12 repelling beads joined by 12 springs into a ring of 12

Classical beads a to l move in three dimensions. Each of the springs ab, al, bc, cd, de, ef, fg, gh, hi, ij, jk, kl has the energy r²/2, and each of the 66 pairs of beads adds 1/r², r being their distance. Springs can cross. Enclose the lowest energy E₀.

Bounds are rounded outwards (lower ones down, upper ones up), the best c down, and energies in other dimensions up. Gaps come from the printed bounds.

For any w > 0, 1/r² ≥ m(w) − wr²/2 with m = √(2w), and equality at w = 2/r⁴. Giving each pair a weight w leaves Σ m(w) plus a quadratic form in the positions, with the matrix Ω = L − L(w), where L is the springs' graph Laplacian and L(w) that of the weights. So Ω ⪰ 0 proves E₀ ≥ Σ m(w).

Equal weights. The degrees are 2, 2, 2, 2, 2, 2, 2, 2, 2, 2, 2, 2, and det(λ − L) = λ(λ − 1)²(λ − 2)²(λ − 3)²(λ − 4)(λ² − 4λ + 1)². Its lowest nonzero root, 0.2679, must cover the eigenvalue 12w of L(w), so w = 0.02232 (rounded down) and E₀ ≥ 13.94.

Paths. There are 12, 12, 12, 12, 12, 6 pairs at graph distances D = 1, 2, 3, 4, 5, 6. Try w = c/D⁴. By Cauchy–Schwarz a pair's r² is at most D times the sum of r² along a shortest path, so it loads each spring there by c/D³, shared equally among such paths. The loads, divided by c, are
ab al bc cd de ef fg gh hi ij jk kl: 1 + 2/8 + 3/27 + 4/64 + 5/125 + 3/216 = 1.4775
Loads up to 1 keep Ω ⪰ 0, so c ≈ 0.6768. The unrounded c gives m ≈ 1.1635, 0.2909, 0.1293, 0.0727, 0.0465, 0.0323 and E₀ ≥ 20.62. Testing Ω directly allows c = 0.7157, for 21.21.

Free weights. E is convex in the Gram matrix of the beads, so its minimum in 11 dimensions is easy to find, and its unrounded distances give the best w, here rounded down.
pairs | D | r | w | m
ab al bc cd de ef fg gh hi ij jk kl | 1 | 1.337 | 0.626 | 1.1189
ac ak bd bl ce df eg fh gi hj ik jl | 2 | 2.582 | 0.0449 | 0.2997
ad aj be bk cf cl dg eh fi gj hk il | 3 | 3.652 | 0.0112 | 0.1497
ae ai bf bj cg ck dh dl ei fj gk hl | 4 | 4.473 | 0.00499 | 0.0999
af ah bg bi ch cj di dk ej el fk gl | 5 | 4.989 | 0.00322 | 0.0802
ag bh ci dj ek fl | 6 | 5.165 | 0.00281 | 0.0750
Ω has the diagonal 0.617, 0.617, 0.617, 0.617, 0.617, 0.617, 0.617, 0.617, 0.617, 0.617, 0.617, 0.617, and exact elimination finds only the positive pivots 0.617, 0.390, 0.305, 0.255, 0.218, 0.185, 0.153, 0.117, 0.07, 0.02, 0.007. So E₀ ≥ 21.430. Weights of 14 digits (0.01 s) give 21.442966, and with the best of 150 descents in 3D,
21.442966 ≤ E₀ ≤ 21.442967.

Relative to the upper bound, the gap is 35% with equal weights, 3.8% with paths, 1.1% with the best c and under 0.0001% with free weights. The relaxed optimum spans 2 dimensions (numerically), with Σx² = 40.0, 40.0 along its principal axes. In a ground state the form ½ Σ Ω_ij x_i·x_j of the 14-digit weights can't exceed their gap, 1×10⁻⁶. Past its lowest 3, the eigenvalues of that Ω exceed 0.17, so the squared distances from a plane sum to at most 2×10⁻⁵. In 1D the best found is 41.281.